Be₃He¹³⁺ as a rhombus: a two-sided bound from Temple's inequality, with the next level bounded by Sturmians

An electron moves around these fixed nuclei, with positions (x, y, z) in bohr:
  1: charge 2 at (0.78, 0, 0)
  2: charge 4 at (−0.438, 0, 0)
  3: charge 4 at (0.171, 0.35, 0)
  4: charge 4 at (0.171, −0.35, 0)
E is the ground-state energy. In atomic units, without the constant repulsion between the nuclei, H = −∇²/2 + V, where V is the sum over the nuclei of −(charge)/(distance from the nucleus). Write Δ for ∇².
A variational calculation with many Gaussians gives E ≈ −24.735 (computed). It guides the search, but the proof does not rely on it. The task is to bound E from both sides, without a basis set. Proved bounds are rounded outwards at each step, and the window comes from the printed bounds.

Let E₁ be the next level among states that are even in y and z, as the lowest one is. On these states (H − E)(H − E₁) ≥ 0, as no level lies between. For a trial state with mean ⟨H⟩ < E₁ and variance σ² = ⟨H²⟩ − ⟨H⟩², that gives
  ⟨H⟩ − σ²/(E₁ − ⟨H⟩) ≤ E ≤ ⟨H⟩ (Temple's inequality).
E₁ may be replaced by a proved lower bound that is still above ⟨H⟩, but not by a variational estimate, which is too high. So first bound E₁ from below.

Let T = (k² − ∇²)/2. By the Birman–Schwinger principle, H has as many levels below −k²/2 as −kT⁻¹V has eigenvalues above k. For one nucleus of charge Z, that operator's eigenvalues are Z/n, and its eigenfunctions are the Sturmians of shell n, which are hydrogen-like orbitals that all have the exponent k. Keep the shells n ≤ N on each nucleus, and raise its other eigenvalues to Z/(N + 1). In the inner product ⟨f|T|g⟩, that gives
  −kT⁻¹V ≤ C + F,
where the number C is the sum of Z/(N + 1) over the nuclei, and F is the sum of Z(1/n − 1/(N + 1)) times the projection on each shell that is kept. F has finite rank, so its eigenvalues are those of a small matrix of the Sturmians' overlaps. These are polynomials times exponentials, such as (1 + kR) exp(−kR) for two 1s Sturmians a distance R apart. If C plus F's second largest eigenvalue on these states is at most k, then E₁ ≥ −k²/2. Each step tries one more shell on each group of nuclei, up to N = 3, and keeps the best if it gains enough. Here are the smallest such k, rounded up, as shells are added, where N is listed for the groups of nuclei {1}, {2} and {3, 4}:
  N | size of the matrix | C | k | F's two largest eigenvalues | −k²/2, rounded down
  1, 1, 1 | 3 | 7.000 | 8.98 | 2.054, 1.974 | −40.4
  2, 1, 1 | 5 | 6.667 | 8.64 | 2.071, 1.970 | −37.4
  1, 2, 1 | 5 | 6.333 | 8.39 | 2.673, 2.050 | −35.2
  1, 1, 2 | 6 | 5.667 | 7.69 | 2.782, 2.022 | −29.6 (kept)
  2, 1, 2 | 8 | 5.333 | 7.37 | 2.835, 2.027 | −27.2
  1, 2, 2 | 8 | 5.000 | 7.61 | 2.900, 2.609 | −29.0
  1, 1, 3 | 12 | 5.000 | 7.21 | 3.274, 2.202 | −26.0 (kept)
  2, 1, 3 | 14 | 4.667 | 6.91 | 3.376, 2.235 | −23.9 (kept)
  1, 2, 3 | 14 | 4.333 | 7.11 | 3.434, 2.772 | −25.3
  3, 1, 3 | 18 | 4.500 | 6.76 | 3.493, 2.257 | −22.9 (kept)
  2, 2, 3 | 16 | 4.000 | 6.8 | 3.570, 2.795 | −23.2
  3, 2, 3 | 20 | 3.833 | 6.65 | 3.700, 2.815 | −22.2 (kept)
  3, 3, 3 | 24 | 3.500 | 6.59 | 3.953, 3.082 | −21.8 (kept)
At k = 6.59, the condition was verified in interval arithmetic, which proves E₁ ≥ −21.8.

Terms that are alike share a coefficient, and are written as sums:
  Σ is over all the nuclei
  Σ_A is over nucleus 1
  Σ_B is over nucleus 2
  Σ_C is over nuclei 3 and 4
  Σ_K is over the pairs (1, 3) and (1, 4), 0.70 apart
  Σ_L is over the pairs (2, 3) and (2, 4), 0.70 apart
  Σ_M is over the pair (3, 4), 0.70 apart
  Σ_T is over the triple (1, 3, 4)
  Σ_U is over the triple (2, 3, 4)
Inside a sum, a, b and d are the electron's distances from the first, second and third nucleus. So |∇a| = 1 and Δa = 2/a, and c = ∇a·∇b is the cosine of the angle between the directions to the two nuclei. Also r² = x² + y² + z².

Now take ψ = P, with P a combination of Slater-like functions, so that Hψ = VP − ΔP/2. The variance is the mean square of Hψ/ψ − ⟨H⟩, the deviation of the local energy. The tables of regions show where that is large, but do not steer the search. Each round scans a fixed list of functions, with exponents and constants sized from the variational calculation, skipping any that are nearly combinations of those in use. Of the candidates that do not raise ⟨H⟩ too far, it keeps the one that gives the least σ². The others shown are sampled afterwards, favouring a low σ² or ⟨H⟩ but leaving out near-ties with the one kept. These rounds are only computed, and the last state is then treated rigorously.

Using the computed E, draw an exponent at random near 0.9√(−2E), and round it. Start with equal orbitals on all the nuclei, P = Σ(exp(−6.3a)).
Then ⟨H⟩ ≈ −20.48 and σ² ≈ 280. As ⟨H⟩ is above −21.8, this gives no lower bound yet.

Round 1. The variance comes from these regions:
  region | probability | share of σ² | mean deviation there
  within 0.2 of nucleus 1 | 10% | 55% | 25
  within 0.2 of nucleus 2 | 10% | 11% | 7
  within 0.2 of nucleus 3 or 4 | 20% | 20% | 5
  in between | 56% | 13% | −7
  over 0.5 from every nucleus | 4% | 1% | −6
Some of the candidates have these Laplacians:
  f = x² exp(−10√(0.1 + r²)), Δf = (2 + 100r²x²/(0.1 + r²) + 10r²x²/((0.1 + r²)√(0.1 + r²)) − 70x²/√(0.1 + r²)) exp(−10√(0.1 + r²)).
  f = Σ_M((a + b)² exp(−3.15a − 3.15b)), Δf = Σ_M((4(a + b)/a − 6.3(a + b)²/a + 4(a + b)/b − 6.3(a + b)²/b + 4(1 + c) − 25.2(1 + c)(a + b) + 19.845(1 + c)(a + b)²) exp(−3.15a − 3.15b)).
With the coefficients that minimize σ² for each of the 90 candidates, the results include:
  function | its coefficient | ⟨H⟩ | σ²
  Σ_U(exp(−2.1a − 2.1b − 2.1d)) | 30 | −24.21 | 17.0
  x² exp(−10√(0.1 + r²)) | 430 | −21.17 | 165
  Σ_U((a + b + d) exp(−2.1a − 2.1b − 2.1d)) | 17 | −24.27 | 16.0
  Σ_M((a + b)² exp(−3.15a − 3.15b)) | 16 | −23.20 | 28.9
Keep Σ_U((a + b + d) exp(−2.1a − 2.1b − 2.1d)). Rounded, P = Σ(exp(−6.3a)) + 20 Σ_U((a + b + d) exp(−2.1a − 2.1b − 2.1d)).
Then ⟨H⟩ ≈ −24.25 and σ² ≈ 16. Temple's correction is about 16/2.5 ≈ 6.4.

Round 2. The variance comes from these regions:
  region | probability | share of σ² | mean deviation there
  within 0.2 of nucleus 1 | 1% | 33% | 14
  within 0.2 of nucleus 2 | 5% | 13% | −4
  within 0.2 of nucleus 3 or 4 | 11% | 35% | −6
  in between | 71% | 12% | 0.5
  over 0.5 from every nucleus | 12% | 7% | 3.1
Some of the candidates have these Laplacians:
  f = Σ_K(exp(−6.3a)/(1 + b)), Δf = Σ_K((−12.6/(a(1 + b)) + 39.69/(1 + b) − 2/(b(1 + b)²) + 12.6c/(1 + b)² + 2/(1 + b)³) exp(−6.3a)).
  f = Σ_C(exp(−6.3a)/(1 + a)), Δf = Σ_C((−12.6/(a(1 + a)) + 39.69/(1 + a) − 2/(a(1 + a)²) + 12.6/(1 + a)² + 2/(1 + a)³) exp(−6.3a)).
  f = Σ_A(exp(−6.3a)), Δf = Σ_A((39.69 − 12.6/a) exp(−6.3a)).
  f = Σ_L((b² − a²) exp(−20b)), Δf = Σ_L((40a²/b − 120b − 400a² + 80ac + 400b²) exp(−20b)).
  f = Σ_M(exp(−5.04a − 1.26b) + exp(−1.26a − 5.04b)), Δf = Σ_M((−10.08/a − 2.52/b + 1.5876(17 + 8c)) exp(−5.04a − 1.26b) + (−2.52/a − 10.08/b + 1.5876(17 + 8c)) exp(−1.26a − 5.04b)).
  f = Σ_L(a² exp(−6.3b)), Δf = Σ_L((6 − 12.6a²/b + 39.69a² − 25.2ac) exp(−6.3b)).
  f = Σ_L(b exp(−6.3a)), Δf = Σ_L((2/b − 12.6b/a + 39.69b − 12.6c) exp(−6.3a)).
With the coefficients that minimize σ² for each of the 89 candidates, the results include:
  function | its coefficient | ⟨H⟩ | σ²
  Σ_K(exp(−6.3a)/(1 + b)) | −0.78 | −24.51 | 3.55
  Σ_C(exp(−6.3a)/(1 + a)) | 1.9 | −24.45 | 9.56
  Σ_A(exp(−6.3a)) | −0.92 | −24.52 | 3.21
  Σ_L((b² − a²) exp(−20b)) | −0.34 | −24.26 | 14.8
  Σ_M(exp(−5.04a − 1.26b) + exp(−1.26a − 5.04b)) | 12 | −24.58 | 4.60
  Σ_L(a² exp(−6.3b)) | 2.7 | −24.40 | 11.1
  Σ_L(b exp(−6.3a)) | 0.93 | −24.20 | 13.6
Keep Σ_A(exp(−6.3a)). Rounded, P = Σ(exp(−6.3a)) + 9 Σ_U((a + b + d) exp(−2.1a − 2.1b − 2.1d)) − 0.9 Σ_A(exp(−6.3a)).
Then ⟨H⟩ ≈ −24.52 and σ² ≈ 3.2. Temple's correction is about 3.2/2.7 ≈ 1.2.

Round 3. The variance comes from these regions:
  region | probability | share of σ² | mean deviation there
  within 0.2 of nucleus 1 | under 0.5% | 2% | −2
  within 0.2 of nucleus 2 | 7% | 6% | −0.6
  within 0.2 of nucleus 3 or 4 | 14% | 26% | −1.9
  in between | 69% | 40% | within ±0.05
  over 0.5 from every nucleus | 10% | 26% | 2.7
Some of the candidates have these Laplacians:
  f = Σ_K(exp(−1.26a − 5.04b)), Δf = Σ_K((−2.52/a − 10.08/b + 1.5876(17 + 8c)) exp(−1.26a − 5.04b)).
  f = x exp(−10√(0.3 + r²)), Δf = (100r²x/(0.3 + r²) + 10r²x/((0.3 + r²)√(0.3 + r²)) − 50x/√(0.3 + r²)) exp(−10√(0.3 + r²)).
  f = Σ_K(exp(−5.04a − 1.26b)), Δf = Σ_K((−10.08/a − 2.52/b + 1.5876(17 + 8c)) exp(−5.04a − 1.26b)).
  f = Σ_B(a² exp(−6.3a)), Δf = Σ_B((6 − 37.8a + 39.69a²) exp(−6.3a)).
With the coefficients that minimize σ² for each of the 88 candidates, the results include:
  function | its coefficient | ⟨H⟩ | σ²
  Σ_K(exp(−1.26a − 5.04b)) | 1.4 | −24.622 | 2.55
  Σ_M(exp(−5.04a − 1.26b) + exp(−1.26a − 5.04b)) | 1.9 | −24.643 | 2.19
  Σ_U(exp(−2.1a − 2.1b − 2.1d)) | 5.9 | −24.574 | 2.21
  x exp(−10√(0.3 + r²)) | 55 | −24.545 | 3.12
  Σ_K(exp(−5.04a − 1.26b)) | 0.39 | −24.546 | 3.05
  Σ_B(a² exp(−6.3a)) | −3.8 | −24.579 | 2.64
  Σ_U(abd exp(−2.1a − 2.1b − 2.1d)) | −19 | −24.585 | 1.93
Keep Σ_U(abd exp(−2.1a − 2.1b − 2.1d)). Rounded, P = Σ(exp(−6.3a)) + 12 Σ_U((a + b + d) exp(−2.1a − 2.1b − 2.1d)) − 0.9 Σ_A(exp(−6.3a)) − 20 Σ_U(abd exp(−2.1a − 2.1b − 2.1d)).
Then ⟨H⟩ ≈ −24.59 and σ² ≈ 1.9. Temple's correction is about 1.9/2.8 ≈ 0.68.

Round 4. The variance comes from these regions:
  region | probability | share of σ² | mean deviation there
  within 0.2 of nucleus 1 | under 0.5% | 4% | −4
  within 0.2 of nucleus 2 | 7% | 6% | 0.1
  within 0.2 of nucleus 3 or 4 | 15% | 21% | −1.1
  in between | 71% | 54% | 0.2
  over 0.5 from every nucleus | 7% | 15% | 0.5
Some of the candidates have these Laplacians:
  f = exp(−10√(0.3 + r²)), Δf = (100r²/(0.3 + r²) + 10r²/((0.3 + r²)√(0.3 + r²)) − 30/√(0.3 + r²)) exp(−10√(0.3 + r²)).
  f = Σ_L(a exp(−6.3b)), Δf = Σ_L((2/a − 12.6a/b + 39.69a − 12.6c) exp(−6.3b)).
  f = Σ_C(a exp(−20a)), Δf = Σ_C((2/a − 80 + 400a) exp(−20a)).
  f = Σ_K(a exp(−6.3b)), Δf = Σ_K((2/a − 12.6a/b + 39.69a − 12.6c) exp(−6.3b)).
With the coefficients that minimize σ² for each of the 87 candidates, the results include:
  function | its coefficient | ⟨H⟩ | σ²
  exp(−10√(0.3 + r²)) | no gain (meaning under about 1%)
  Σ_L(a exp(−6.3b)) | no gain
  Σ_K(exp(−1.26a − 5.04b)) | 1.5 | −24.686 | 1.32
  Σ_C(a exp(−20a)) | 0.52 | −24.589 | 1.83
  Σ_T(exp(−2.1a − 2.1b − 2.1d)) | 2.8 | −24.675 | 1.26
  Σ_K(a exp(−6.3b)) | no gain
Keep Σ_T(exp(−2.1a − 2.1b − 2.1d)). Rounded, P = Σ(exp(−6.3a)) + 11 Σ_U((a + b + d) exp(−2.1a − 2.1b − 2.1d)) − 0.95 Σ_A(exp(−6.3a)) − 20 Σ_U(abd exp(−2.1a − 2.1b − 2.1d)) + 3 Σ_T(exp(−2.1a − 2.1b − 2.1d)).
Then ⟨H⟩ ≈ −24.68 and σ² ≈ 1.3. Temple's correction is about 1.3/2.9 ≈ 0.45.

Round 5. The variance comes from these regions:
  region | probability | share of σ² | mean deviation there
  within 0.2 of nucleus 2 | 6% | 17% | 0.4
  within 0.2 of nucleus 3 or 4 | 16% | 27% | −1.2
  over 0.5 from every nucleus | 7% | 19% | 0.2
  elsewhere | 71% | 37% | 0.2
Some of the candidates have these Laplacians:
  f = Σ_C(a exp(−10a)), Δf = Σ_C((2/a − 40 + 100a) exp(−10a)).
  f = Σ_M((a − b)² exp(−3.15a − 3.15b)), Δf = Σ_M((4(a − b)/a − 6.3(a − b)²/a − 4(a − b)/b − 6.3(a − b)²/b + 4(1 − c) + 19.845(1 + c)(a − b)²) exp(−3.15a − 3.15b)).
  f = Σ_C(exp(−6.3a)), Δf = Σ_C((39.69 − 12.6/a) exp(−6.3a)).
With the coefficients that minimize σ² for each of the 86 candidates, the results include:
  function | its coefficient | ⟨H⟩ | σ²
  Σ_C(a exp(−10a)) | 0.52 | −24.685 | 1.10
  Σ_M(exp(−5.04a − 1.26b) + exp(−1.26a − 5.04b)) | 1.3 | −24.709 | 0.828
  Σ_M((a − b)² exp(−3.15a − 3.15b)) | 5.4 | −24.701 | 0.969
  Σ_C(exp(−6.3a)) | 0.24 | −24.695 | 1.11
Keep Σ_M(exp(−5.04a − 1.26b) + exp(−1.26a − 5.04b)). Rounded, P = Σ(exp(−6.3a)) + 12 Σ_U((a + b + d) exp(−2.1a − 2.1b − 2.1d)) − 0.9 Σ_A(exp(−6.3a)) − 20 Σ_U(abd exp(−2.1a − 2.1b − 2.1d)) + 3 Σ_T(exp(−2.1a − 2.1b − 2.1d)) + 1.3 Σ_M(exp(−5.04a − 1.26b) + exp(−1.26a − 5.04b)).
Then ⟨H⟩ ≈ −24.71 and σ² ≈ 0.85. Temple's correction is about 0.85/2.9 ≈ 0.29.

Round 6. The variance comes from these regions:
  region | probability | share of σ² | mean deviation there
  within 0.2 of nucleus 1 | under 0.5% | 2% | 0.3
  within 0.2 of nucleus 2 | 5% | 12% | −0.9
  within 0.2 of nucleus 3 or 4 | 17% | 27% | −0.4
  in between | 71% | 41% | 0.1
  over 0.5 from every nucleus | 7% | 18% | 0.3
Some of the candidates have these Laplacians:
  f = Σ_A(exp(−10a)), Δf = Σ_A((100 − 20/a) exp(−10a)).
  f = z² exp(−6.3√(0.3 + r²))/(0.3 + r²), Δf = (2/(0.3 + r²) − 44.1z²/((0.3 + r²)√(0.3 + r²)) − 14z²/(0.3 + r²)² + 39.69r²z²/(0.3 + r²)² + 31.5r²z²/((0.3 + r²)²√(0.3 + r²)) + 8r²z²/(0.3 + r²)³) exp(−6.3√(0.3 + r²)).
With the coefficients that minimize σ² for each of the 85 candidates, the results include:
  function | its coefficient | ⟨H⟩ | σ²
  Σ_M(exp(−6.3b)/(1 + a) + exp(−6.3a)/(1 + b)) | −0.64 | −24.711 | 0.731
  Σ_L((b² − a²) exp(−20b)) | 0.12 | −24.715 | 0.610
  Σ_A(exp(−10a)) | −0.056 | −24.709 | 0.819
  z² exp(−6.3√(0.3 + r²))/(0.3 + r²) | −14 | −24.719 | 0.539
Keep z² exp(−6.3√(0.3 + r²))/(0.3 + r²). Rounded, P = Σ(exp(−6.3a)) + 12 Σ_U((a + b + d) exp(−2.1a − 2.1b − 2.1d)) − 0.92 Σ_A(exp(−6.3a)) − 15 Σ_U(abd exp(−2.1a − 2.1b − 2.1d)) + 2.6 Σ_T(exp(−2.1a − 2.1b − 2.1d)) + Σ_M(exp(−5.04a − 1.26b) + exp(−1.26a − 5.04b)) − 14z² exp(−6.3√(0.3 + r²))/(0.3 + r²).
Then ⟨H⟩ ≈ −24.72 and σ² ≈ 0.55. Temple's correction is about 0.55/2.9 ≈ 0.19.

Round 7. The variance comes from these regions:
  region | probability | share of σ² | mean deviation there
  within 0.2 of nucleus 1 | under 0.5% | 1% | −0.5
  within 0.2 of nucleus 2 | 5% | 17% | −0.9
  within 0.2 of nucleus 3 or 4 | 17% | 29% | −0.7
  in between | 71% | 43% | 0.2
  over 0.5 from every nucleus | 7% | 10% | within ±0.05
Some of the candidates have these Laplacians:
  f = Σ_M((a² − b²) exp(−20a) + (b² − a²) exp(−20b)), Δf = Σ_M((−120a + 40b²/a + 400a² − 400b² + 80bc) exp(−20a) + (40a²/b − 120b − 400a² + 80ac + 400b²) exp(−20b)).
  f = Σ_B(exp(−6.3a)/(0.3 + a)), Δf = Σ_B((−12.6/(a(0.3 + a)) + 39.69/(0.3 + a) − 2/(a(0.3 + a)²) + 12.6/(0.3 + a)² + 2/(0.3 + a)³) exp(−6.3a)).
  f = x exp(−6.3√(0.3 + r²))/(0.3 + r²), Δf = (−31.5x/((0.3 + r²)√(0.3 + r²)) − 10x/(0.3 + r²)² + 39.69r²x/(0.3 + r²)² + 31.5r²x/((0.3 + r²)²√(0.3 + r²)) + 8r²x/(0.3 + r²)³) exp(−6.3√(0.3 + r²)).
  f = Σ_M(ab exp(−3.15a − 3.15b)), Δf = Σ_M((2a/b + 2b/a − 6.3a(2 + c) − 6.3b(2 + c) + 2c + 19.845ab(1 + c)) exp(−3.15a − 3.15b)).
With the coefficients that minimize σ² for each of the 84 candidates, the results include:
  function | its coefficient | ⟨H⟩ | σ²
  Σ_M((a² − b²) exp(−20a) + (b² − a²) exp(−20b)) | 0.10 | −24.723 | 0.370
  Σ_B(exp(−6.3a)/(0.3 + a)) | no gain
  x exp(−6.3√(0.3 + r²))/(0.3 + r²) | no gain
  Σ_M(ab exp(−3.15a − 3.15b)) | 8.7 | −24.726 | 0.441
  Σ_C(a exp(−10a)) | 0.72 | −24.725 | 0.336
Keep Σ_C(a exp(−10a)). Rounded, P = Σ(exp(−6.3a)) + 11 Σ_U((a + b + d) exp(−2.1a − 2.1b − 2.1d)) − 0.92 Σ_A(exp(−6.3a)) − 13 Σ_U(abd exp(−2.1a − 2.1b − 2.1d)) + 2 Σ_T(exp(−2.1a − 2.1b − 2.1d)) + 1.2 Σ_M(exp(−5.04a − 1.26b) + exp(−1.26a − 5.04b)) − 12z² exp(−6.3√(0.3 + r²))/(0.3 + r²) + 0.7 Σ_C(a exp(−10a)).
Then ⟨H⟩ ≈ −24.72 and σ² ≈ 0.34. Temple's correction is about 0.34/2.9 ≈ 0.12.
One more round still finds a gain, but only seven rounds were planned, so stop here.

For the last state kept, integration with interval arithmetic on boxes, with separate bounds at the nuclei and far away, gives −24.730 ≤ ⟨H⟩ ≤ −24.716 and σ² ≤ 0.352. Temple's correction is at most 0.352/2.91 ≤ 0.121, which proves −24.851 ≤ E ≤ −24.716, a window of 0.14.